Quantum free energy of two quartic oscillators with a biquadratic coupling at T = 1/3

With ħ and Boltzmann's constant 1, H = (p_x² + p_y²)/2 + V on the whole plane, and V = (1/2)x² + 2y² + (1/2)x⁴ + (1/2)y⁴ + (1/2)x²y². Bound F = −T ln Z, where Z = tr e^(−H/T).

Bounds are rounded outwards (lower ones down, upper ones up), and the gaps between them come from the printed numbers, unless stated otherwise.

Take a Gaussian state centred at 0 with covariances [3/10, 0; 0, 1/5] in position and [17/20, 0; 0, 5/4] in momentum. By Wick, ⟨x⁴⟩ = 27/100, ⟨x²y²⟩ = 3/50, ⟨y⁴⟩ = 3/25, ⟨x²⟩ = 3/10 and ⟨y²⟩ = 1/5, so ⟨H⟩ = 21/20 + 27/200 + 3/100 + 3/50 + 3/20 + 2/5 = 73/40. The covariances' product has eigenvalues (n + ½)² = 1/4, 51/200, and those Bose occupations give the entropy S = Σ[(n + 1)ln(n + 1) − n ln n] ≈ 0.0314. Any state has ⟨H⟩ − TS ≥ F (Gibbs–Bogoliubov), so F ≤ 1.8146.

Oscillator states |n,m⟩ of frequencies 5/3 and 7/3 have ⟨H⟩ ≈ 0.27n² + 0.12857nm + 0.13776m² + 1.4676n + 2.2259m + 1.8146, whose lowest values are 1.815, 3.552, 4.178, 5.830, 6.044, 6.817. By Peierls's inequality their Boltzmann factors sum to at most Z, so all those with n, m ≤ 17 together give F ≤ 1.8126.

From below, V = (9/10)x² + (11/5)y² − 1/10 + P with P = (1/2)(x² − 2/5)² + (1/2)(y² − 1/5)² + (1/2)(xy)² ≥ 0. Dropping P lowers every level, and leaves a harmonic well with floor −1/10 and ω² = 9/5, 22/5. The floor plus Σ T ln(2 sinh(ω/2T)), about −0.1000 + 0.6648 + 1.0482, gives F ≥ 1.6130.

Golden–Thompson, tr e^(A+B) ≤ tr e^A e^B, puts F above its classical value: Z ≤ (T/2π) ∫e^(−V/T). The first factor is 0.05305, and interval arithmetic puts the integral at most 0.8122, so F ≥ 1.0481.

Jensen's inequality for paths about their centroid (Feynman–Hibbs) smears V with variance 1/(12T) = 1/4 into (1/2)x⁴ + (1/2)x²y² + (1/2)y⁴ + (11/8)x² + (23/8)y² + 27/32. The same formula then bounds Z from below, with an integral of at least 0.0389229, so F ≤ 2.0609.

Another split, picked for its gap in a larger basis, is V = (13/6)x² + (10/3)y² − 41/18 + P with P = (1/2)(x² − 5/3)² + (1/2)(y² − 4/3)² + (1/2)(xy)². Now keep P, and let Π project on the harmonic well's states of few quanta. The levels of ΠHΠ bound F from above. Replacing P by the smaller PΠ(ΠPΠ)⁻¹ΠP (Bazley–Fox) bounds it from below, and changes only finitely many harmonic levels, so the rest sum exactly. Gaps are relative to the estimated mean energy above V's minimum, Δ ≈ 1.82.
quanta | states | F ≥ | F ≤ | gap/Δ | time
1 | 3 | 1.790 | 1.837 | 2.6% | <0.01 s
2 | 6 | 1.8039 | 1.8089 | 0.27% | <0.01 s
4 | 15 | 1.80512 | 1.80534 | 0.012% | <0.01 s
6 | 28 | 1.805165 | 1.805209 | 0.0024% | <0.01 s
8 | 45 | 1.8051740 | 1.8051763 | 0.00013% | 0.01 s
12 | 91 | 1.8051746 | 1.8051748 | 1.1×10⁻⁵% | 0.03 s
With 15 states the first levels lie in [1.8076, 1.8077], [3.48, 3.51], [4.151, 4.162], [5.51, 5.56], [5.91, 5.95], [6.72, 6.74]. With the first split, 45 states would leave an unrounded gap of 0.0027% of Δ.

These are the bounds on F over a range of temperatures, with each simple method's parameters chosen anew.
T | harmonic: F ≥ | classical: F ≥ | 91 states | Gaussian: F ≤ | Peierls: F ≤ | Hibbs: F ≤
2/3 | 1.498 | 1.252 | [1.733, 1.734] | 1.748 | 1.747 | 1.781
1/3 | 1.613 | 1.048 | [1.805, 1.806] | 1.815 | 1.813 | 2.061
1/6 | 1.619 | 0.740 | [1.807, 1.808] | 1.817 | 1.815 | 3.019
1/12 | 1.620 | 0.480 | [1.807, 1.808] | 1.817 | 1.815 | 6.602